Weighted clusters for the spin-1/2 ring-exchange model on a modulated simple cubic lattice, J = (1, 1, 0.8, 0.2), K = 0.05

Spins 1/2 sit on an infinite simple cubic lattice with a periodic pattern of couplings. Its 3D cell has eight sites (A1 to A8), and A7(1,0,0) is A7 shifted by (1,0,0) cells. Each cell's 24 bonds form four symmetry classes:
class 1, J₁ = 1: A1–A2, A3–A6, A4–A7(1,0,0), A5–A8(1,0,0) (making dimers)
class 2, J₂ = 1: A1–A2(−1,0,0), A3–A6(1,0,0), A4–A7, A5–A8 (making dimers)
class 3, J₃ = 0.8: A1–A5(0,0,1), A1–A6, A2–A3, A2–A8(1,0,1), A3–A7(1,0,1), A4–A5, A4–A6(0,0,−1), A7–A8 (making squares)
class 4, J₄ = 0.2: A1–A3(−1,−1,0), A1–A8, A2–A5, A2–A6(0,−1,0), A3–A4, A4–A8(1,1,0), A5–A7(0,−1,0), A6–A7 (making squares)
H = Σ J Sᵢ·Sⱼ + K Σ R counts each bond once, with K = 0.05 and ħ = 1. Each cell has a term R on the rings A1–A2–A3–A6, A1–A2–A8(1,0,1)–A5(0,0,1), A3–A6–A4(0,0,1)–A7(1,0,1) and A4–A5–A8(1,0,0)–A7(1,0,0). It is the cyclic permutation of the four spins plus its inverse. Bound the ground-state energy per site, e.

Bounds are rounded outwards (lower ones down, upper ones up). Unless stated otherwise, gaps and percentages come from the printed numbers.

Let c₁, c₂, c₃, c₄ be the means of ⟨S·S⟩ over each class and r that of ⟨R⟩ over the rings. Then e = 0.5 c₁ + 0.5 c₂ + 0.8 c₃ + 0.2 c₄ + 0.025 r. One bond has S·S = −3/4, 1/4 at total spin 0, 1, with levels −0.75, 0.25 in classes 1 and 2; −0.6, 0.2 in class 3; −0.15, 0.05 in class 4. R lies between −2 and 2. Term by term, e ≥ −0.75 − 0.6 − 0.15 − (1/2) × 0.1 = −1.5500.

Any state bounds e from above. These repeat a unit along the given cell vectors, perhaps with commuting or disjoint gates on top, so that interval arithmetic can evaluate them on the infinite lattice.
optimized unit | repeated by | e ≤
16 unentangled spins | (1,1,1) (1,0,0) (0,1,−1) | −0.5 + 10⁻⁶
one 16-site cluster | (1,1,1) (1,0,0) (0,1,−1) | −0.5842
one 16-site cluster joined by four 4-site gates | (1,1,1) (1,0,0) (0,1,−1) | −0.6232

For Anderson's cluster bound, spread one cell's total couplings, 4 for c₁, 4 for c₂, 6.4 for c₃, 1.6 for c₄ and 0.2 for r, over the matching terms in a cluster, to make an operator W. Averaged over its symmetry copies, ⟨W⟩ = 8e in the ground state, so e ≥ λ/8 for its lowest eigenvalue λ. The weights can be tuned, and other terms added with weights that cancel over equivalent places, since neither changes that average. These are five of 38 clusters tried with tuned weights, each the best trade-off of bound and simplicity in its size range, except III, picked as a weaker contrast:
I, a class-3 bond with six of its ten neighbours: A1, A5(0,0,1), A2(−1,0,0), A8(0,0,1), A2, A8(1,0,1), A3(−1,−1,0), A7(0,−1,1)
II, A1 with its six neighbours and three further sites: A1, A2(−1,0,0), A2, A6, A5(0,0,1), A4(0,0,1), A8, A3(−1,−1,0), A3, A8(1,0,1)
III, a square with eight of its 16 neighbours: A1, A6, A7, A8, A2, A3, A4(−1,0,0), A5(−1,0,0), A4, A5, A2(−1,0,0), A3(−1,0,0)
IV, a class-3 square with nine of its 16 neighbours: A1, A6, A4(0,0,1), A5(0,0,1), A2(−1,0,0), A3(−1,0,0), A8(0,0,1), A7(0,0,1), A2, A3, A8(1,0,1), A2(0,1,0), A2(0,0,1)
V, a class-3 square with twelve of its 16 neighbours: A1, A6, A4(0,0,1), A5(0,0,1), A2(−1,0,0), A3(−1,0,0), A8(0,0,1), A7(0,0,1), A2, A3, A8(1,0,1), A7(1,0,1), A2(0,1,0), A2(0,0,1), A7, A7(0,−1,1)

The table has certified lower bounds on e, with the number of free weights in brackets. The gap is from a row's best bound to the best trial state's energy, relative to 0.6295, that state's depth below the infinite-temperature energy 0.00625.
cluster | sites | bonds by class | equal weights | tuned weights | added pair terms | added four-site terms | gap | seconds
I | 8 | 2+2+4+2 | −0.8485 | −0.7705 (3) | −0.7686 (5) | −0.7685 (8) | 23% | 0.2
II | 10 | 3+1+6+2 | −0.8296 | −0.7059 (3) | −0.6997 (9) | −0.6990 (40) | 12% | 0.5
III | 12 | 4+4+6+6 | −0.7908 | −0.7596 (3) | −0.7584 (6) | −0.7576 (54) | 21% | 1
IV | 13 | 3+4+10+2 | −0.7257 | −0.6931 (7) | −0.6823 (24) | not run | 9.4% | 2
V | 16 | 4+4+12+4 | −0.7086 | −0.6805 (4) | −0.6730 (18) | not run | 7.9% | 22
On V, tuned weights close 33% of the gap from −0.7086 and added pair terms 8.8%. The 10 sites of II beat the 12 of III by 0.0586.

Number the sites of V from 1 to 16. Each row's terms share its weight evenly.
for | terms | equal weight | mean in a ground state of that W | tuned weight
c₁ | 1–9, 3–12 | 2 | −0.410 | 1.5
c₁ | 2–10, 4–11 | 2 | −0.380 | 2.5
c₂ | 1–5, 3–8 | 2 | −0.469 | 1.5
c₂ | 2–6, 4–7 | 2 | −0.433 | 2.5
c₃ | 1–2, 1–4, 2–3, 3–4 | 32/15 | −0.227 | 5.6
c₃ | 5–6, 5–7, 6–8, 7–8 | 32/15 | −0.325 | 0.4
c₃ | 9–10, 9–11, 10–12, 11–12 | 32/15 | −0.354 | 0.4
c₄ | 2–13, 2–15, 4–14, 4–16 | 1.6 | −0.253 | 1.6
r | 1–9–10–2, 1–9–11–4, 3–4–11–12, 10–2–3–12 | 0.2 | 0.256 | 0.2
Equal weights let c₃ be −0.354 on 9–10 but −0.227 on the equivalent 1–2. Tuning gives these two terms the weights 0.10 and 1.4, and both means become −0.303 in a mixture of the tuned W's lowest states. For total Sᶻ = 0, 1, 2, 3, 4, W's lowest levels are −5.4438, −5.4438, −5.4438, −5.2527, −4.9458, and no other sector goes below the least of them. With these rounded weights, interval Cholesky factorization proves W ≥ −5.4438, so e ≥ −0.6805.

That optimum still tells apart operators that the lattice makes equivalent. Added terms equalize the sets (a), (b) and (c) in turn, each the best of up to four tried, using seven of the 14 further free weights.
set | added terms | mean just before its turn | weight
(a) | S·S on 1–3 | 0.201 | 0.122
(a) | S·S on 2–4 | 0.180 | −2.059
(a) | S·S on 5–8 | 0.220 | 0.302
(a) | S·S on 6–7 | 0.210 | 0.942
(a) | S·S on 9–12 | 0.230 | 0.417
(a) | S·S on 10–11 | 0.221 | 0.276
(b) | S·S on 6–13, 6–15, 7–14, 7–16 | 0.209 | −0.637
(b) | S·S on 10–13, 10–15, 11–14, 11–16 | 0.217 | 0.637
(c) | S·S on 1–10, 1–11, 3–10, 3–11 | 0.222 | 1.064
(c) | S·S on 2–9, 2–12, 4–9, 4–12 | 0.219 | −1.064
The nine earlier weights are now 0.993, 3.007, 0.841, 3.159, 5.167, 0.82, 0.413, 1.6, 0.2. With this rounding, W ≥ −5.3857, so e ≥ −0.6733, a gain of 0.0072. With unrounded weights, the three steps bring 94%, 3% and 3% of the gain. The table's −0.6730 comes from a separate certificate, with all 18 free weights tuned to seven decimals.

The best lower bound is the table's entry for V with added pair terms, whose certificate isn't printed. So −0.6730 ≤ e ≤ −0.6232, which is 0.1232 to 0.1730 below the unentangled state's −0.5. Diagonalizing 16 sites with periods (1,1,−1) (1,0,1) (0,1,0) gives an uncertified −0.5859, which the upper bound rules out for the infinite lattice.
uncertified mean | optimum of cluster V | best trial state | difference × coefficient in e
c₁ | −0.3802 | −0.3322 | 0.0240
c₂ | −0.4000 | −0.3632 | 0.0184
c₃ | −0.3074 | −0.3041 | 0.0026
c₄ | −0.2110 | −0.1818 | 0.0058
r | 0.2083 | 0.1636 | −0.0011
The last column adds up to 0.0497, which differs from cluster V's gap of 0.0498 owing to rounding.

Retuning cluster IV, without added terms, at other values of K gives these bounds, beside some of its uncertified means:
K | e ≥ | r
−0.55 | −0.9766 | 1.31
−0.35 | −0.8513 | 1.18
−0.15 | −0.7473 | 0.85
0.25 | −0.7243 | −0.70
0.45 | −0.8192 | −1.15
0.85 | −1.0968 | −1.58
Used as a trial state at another K, the original ground state has energy e + (0.5 r)(K − 0.05), which can't be below that row's bound. Since e ≤ −0.6232, K = 0.45 gives r ≥ (−0.8192 + 0.6232)/0.2 ≥ −0.980 and K = −0.35 gives r ≤ (−0.8513 + 0.6232)/(−0.2) ≤ 1.141.